Density-matrix conditions for a 12-site piece of the triangular lattice in the Hubbard model

The sites, with one orbital each, lie on a triangular grid:

   1   2
     3       4   5
   6   7   8   9
10  11
      12

The 17 nearest-neighbour bonds are 1–2–3, 4–5, 6–7–8–9, 10–11–12, 1–3, 3–6, 3–7, 4–8, 4–9, 5–9, 6–10, 6–11 and 7–11. The Hamiltonian is H = −t Σ hᵢⱼ + U Σ nᵢ↑nᵢ↓, where hᵢⱼ = Σσ (c†ᵢσ cⱼσ + h.c.) hops along a bond. Here t = 1 and U = 6, so energies are in units of t.

We bound E₀, the lowest energy of this finite lattice model with 10 electrons and any spin, by minimizing ⟨H⟩ under conditions that every two-electron density matrix obeys. The dual solutions are verified in interval arithmetic.

Bounds are rounded outwards (lower ones down, upper ones up). Gaps, gains and their percentages come from the printed numbers.

The one-electron levels are −3.254, −2.553, −1.855, −0.629, −0.318, 0.235, 1 (three times), 1.457, 1.726 and 2.190, so 10 free electrons close a shell below a gap of 0.553. The best determinant found, which breaks spin symmetry with |n↑ − n↓| up to 0.94, gives E₀ ≤ −7.924 and a Lanczos vector of spin 0 over 627,264 determinants gives E₀ ≤ −9.921, a correlation energy of 1.997.

Averaged over spin rotations and the four permutations of the sites that preserve H, the one- and two-electron density matrices have 2967 distinct entries, which fix ⟨H⟩ and are tied by ⟨Σnᵢ⟩ = 10 and ⟨c†c(Σnᵢ − 10)⟩ = 0. Condition D asks for ⟨A†A⟩ ≥ 0 for every combination A of products cc, which gives blocks of 78 singlet and 66 triplet pairs. Alone, it lets all 45 electron pairs take the ground state of two electrons with the one-body terms divided by 9. That energy is at least −0.6540 for a singlet and −0.6453 for a triplet, so E₀ ≥ 45×(−0.6540) = −29.4300. This puts 7.84 electrons in one orbital.

Q does the same for c†c†, and G for c†c less a constant, with 144 charge and 144 spin operators. T1 and T2 ask for ⟨A†A + AA†⟩ ≥ 0 with A made of ccc or of c†cc, in which three-electron terms cancel. Here their terms lie on at most two sites or on one of the 25 connected triples. Symmetry splits the blocks further.

conditions | largest block | seconds | E₀ ≥ | gap/correlation energy
DQ | 57 | 11 | −14.115 | 210%
DG | 102 | 15 | −11.331 | 71%
DQG | 102 | 18 | −11.109 | 59%
DQG + T1 | 131 | 16 | −10.783 | 43%
DQG + T2 terms within a bond | 102 | 16 | −11.041 | 56%
DQG + T2 terms on any two sites | 286 | 18 | −10.721 | 40%
DQG + T1 + T2 | 403 | 39 | −10.401 | 24%

The optima found violate the missing conditions by these lowest eigenvalues, for A with a unit vector of coefficients over distinct products of spin orbitals.

optimum | Q (singlet, triplet) | G (charge, spin) | T1 (spin ½, 3/2) | T2 (spin ½, 3/2)
D | −3.9, −3.9 | −15, −31 | −3.1, −2.4 | −17, −17
DQ | imposed | −0.54, −0.64 | −0.11, −0.054 | −0.62, −0.64
DG | −0.073, ≥ 0 | imposed | −0.052, −0.028 | −0.072, −0.043
DQG | imposed | imposed | −0.045, −0.014 | −0.065, −0.043
DQG + T1 | imposed | imposed | imposed | −0.038, −0.040

A most violated T2 operator at the DQG optimum has 0.3%, 69.6% and 30.1% of its weight on one, two and three sites. Of the 0.708 that T1 and T2 gain together, T1 alone brings 46% and T2 within bonds 10%. Taking one block out of DQG lowers its unrounded bound by 1.051 for D's singlets, 0.608 for G's spin block, 0.222 for Q's singlets, 0.063 for G's charge block and 0.012 for D's triplets, and by under 0.001 for Q's triplets. Some of the uncertified optimal moments compare with the symmetry-averaged trial state's as follows.

moment | DQ | DQG | all five | trial state
⟨n₁⟩ | 0.824 | 0.841 | 0.846 | 0.869
⟨n₃⟩ | 0.828 | 0.805 | 0.787 | 0.783
⟨n₄⟩ | 0.745 | 0.762 | 0.735 | 0.676
⟨n₅⟩ | 0.849 | 0.858 | 0.855 | 0.821
⟨n₆⟩ | 0.826 | 0.786 | 0.780 | 0.785
⟨n₁↑n₁↓⟩ | 0.008 | 0.030 | 0.037 | 0.042
⟨n₃↑n₃↓⟩ | 0.009 | 0.035 | 0.050 | 0.059
⟨n₄↑n₄↓⟩ | 0.003 | 0.028 | 0.033 | 0.036
⟨n₅↑n₅↓⟩ | 0.006 | 0.023 | 0.031 | 0.033
⟨n₆↑n₆↓⟩ | 0.010 | 0.031 | 0.044 | 0.056
⟨h₁₂⟩ | 1.366 | 1.075 | 1.074 | 1.162
⟨h₁₃⟩ | 0.859 | 0.802 | 0.774 | 0.696
⟨h₃₆⟩ | 0.712 | 0.664 | 0.729 | 0.807
⟨h₃₇⟩ | 0.759 | 0.703 | 0.751 | 0.772
⟨h₄₅⟩ | 0.911 | 0.807 | 0.789 | 0.833
⟨S₁·S₂⟩ | −0.995 | −0.402 | −0.405 | −0.495
⟨S₁·S₃⟩ | −0.339 | −0.156 | −0.127 | −0.079
⟨S₃·S₆⟩ | −0.274 | −0.101 | −0.106 | −0.102
⟨S₃·S₇⟩ | −0.302 | −0.136 | −0.139 | −0.144
natural occupation 4 | 1.813 | 1.479 | 1.494 | 1.552
natural occupation 5 | 1.404 | 1.117 | 1.142 | 1.282
natural occupation 6 | 0.357 | 0.666 | 0.687 | 0.694
natural occupation 7 | 0.154 | 0.303 | 0.336 | 0.391

As the electron number N varies, the first three rungs give these lower bounds.

N | best determinant | trial spin | E₀ ≤ | DQ | DG | DQG | last gap/correlation energy
6 | −10.731 | 0 | −12.477 | −14.039 | −12.667 | −12.608 | 7.5%
7 | −10.562 | 1/2 | −12.492 | −14.661 | −12.930 | −12.831 | 18%
8 | −10.044 | 0 | −12.195 | −14.958 | −12.897 | −12.751 | 26%
9 | −9.268 | 1/2 | −11.408 | −14.832 | −12.434 | −12.216 | 38%
10 | −7.924 | 0 | −9.921 | −14.115 | −11.331 | −11.109 | 59%
11 | −6.292 | 1/2 | −7.909 | −12.685 | −9.489 | −9.334 | 88%
12 | −4.207 | 0 | −5.528 | −10.109 | −6.860 | −6.628 | 83%